Closed-walk bounds for the Kitaev model on a three-coordinated hexagonal net, K = (1, 3)

Spins 1/2, with their three Pauli matrices Γ, sit on an infinite three-coordinated hexagonal net. Its 3D cell has six sites (A1 to A6), and A3(0,0,1) is A3 shifted by (0,0,1) cells. Each cell's nine bonds form two symmetry classes:
class 1, K₁ = 1: A1–A5, A2–A6, A3–A4 (making dimers)
class 2, K₂ = 3: A1–A2, A1–A3, A2–A3(0,0,1), A4–A5(1,1,0), A4–A6(0,1,−1), A5–A6(−1,0,0) (making chains)
A site uses a different Γ for each of its bonds in H = Σ K ΓᵢΓⱼ. Bound the ground-state energy per site, e, without assuming a flux sector.

Bounds are rounded outwards (lower ones down, upper ones up), and any percentage after “over” down. Gaps come from the printed bounds.

Kitaev's mapping turns H into free Majorana fermions with conserved bond signs uᵢⱼ = −uⱼᵢ = ±1. For the best signs, e = −⟨|ε|⟩/2, averaged over the eigenvalues ε of Mᵢⱼ = iKuᵢⱼ. Row sums show |ε| ≤ 7. The moments μₙ = ⟨εⁿ⟩ count closed walks, and odd loops cancel against their reverses. Let w₁, w₂ be the mean product of iu around these loops, from −1 (π flux) to 1:
w₁: A1–A2–A6–A5(1,0,0)–A4(0,−1,0)–A6(0,0,−1)–A2(0,0,−1)–A3, three octagons a cell
w₂: A1–A2–A3(0,0,1)–A4(0,0,1)–A6(0,1,0)–A2(0,1,0)–A1(0,1,0)–A3(0,1,0)–A2(0,1,−1)–A6(0,1,−1)–A4–A3, six dodecagons a cell
With ΣK² = 19 at A1,
  μ₂ = 19
  μ₄ = 559
  μ₆ = 18631
  μ₈ = 661087 + 5832w₁
  μ₁₀ = 24383719 + 699840w₁
  μ₁₂ = 923727727 + 54587520w₁ + 157464w₂

Cauchy–Schwarz gives e ≥ −√μ₂/2 ≥ −2.1795. An even polynomial that touches t = |ε| from above at 3 and 6 uses more:
  32076 + 6075t² − 108t⁴ + t⁶ − 26244t = (t − 3)²(t − 6)²(99 + 18t + t²) ≥ 0.
Averaging gives 26244⟨|ε|⟩ ≤ 105760 for any flux. So e ≥ −13220/6561 > −2.0150.

For a trial sector, take u = 1 along each bond as listed, but −1 on A4–A6(0,1,−1), repeated in every cell. Then w₁ = −1 and w₂ = 1, and this sector has μ₄ = 559 and μ₆ = 18631. Hölder's inequality gives e ≤ −√(μ₂³/μ₄)/2 ≤ −1.7514, and polynomials under |ε| of degree 8, 12, 16, 20 and 32 give −1.8939, −1.9285, −1.9431, −1.9514 and −1.9602. An uncertified band sum is −1.9646.

Any even polynomial above |ε| on [0, 7] bounds e from below once every loop is given its worst flux. A linear program picks one of each degree, and Sturm's theorem checks it. The last two columns describe the uncertified optimum, and like the gap they use the loop relations.
degree | loop types | e ≥ | with loop relations | relative gap to −1.9602 | touches at t | w₁, w₂
2 | 0 | −2.1795 | −2.1795 | 11% | 4.4 | –
4 | 0 | −2.0744 | −2.0744 | 5.8% | 3.5, 7.0 | –
6 | 0 | −2.0092 | −2.0092 | 2.5% | 2.5, 5.9 | –
8 | 1 | −1.9979 | −1.9979 | 1.9% | 2.2, 5.6, 7.0 | −1
10 | 1 | −1.9801 | −1.9801 | 1.0% | 1.7, 4.2, 6.1 | −1
12 | 2 | −1.9779 | −1.9772 | 0.87% | 1.5, 4.0, 6.0, 7.0 | −1, 1
14 | 7 | −1.9729 | −1.9728 | 0.64% | 1.3, 3.6, 5.2, 6.2 | −0.97, 1
16 | 11 | −1.9717 | −1.9713 | 0.57% | 1.3, 3.3, 4.8, 6.1, 7.0 | −1, 1
18 | 28 | −1.9704 | −1.9692 | 0.46% | 1.1, 2.9, 4.4, 5.8, 6.2 | −0.97, 1
20 | 68 | −1.9696 | −1.9685 | 0.42% | 1.1, 2.7, 4.2, 5.6, 6.2, 7.0 | −1, 1
Two loops of type 1 merge into one of type 2, whose sign is their product. That relation requires −2w₁ − w₂ ≤ 1. Without the relations, the optimum at degree 12 has w₁ = −1 and w₂ = −1, which makes the left side 3.

The best lower bound is the table's entry for degree 20 with loop relations, from a separate polynomial that isn't printed. So −1.9685 ≤ e ≤ −1.9602. At degree 20 with the loop relations, w₁ ≥ 0.31 would force e ≥ −1.9600, so over 34% of those octagons have π flux. The 0.0083 between the bounds is too wide for this energy argument to fix the sign of w₁ or w₂.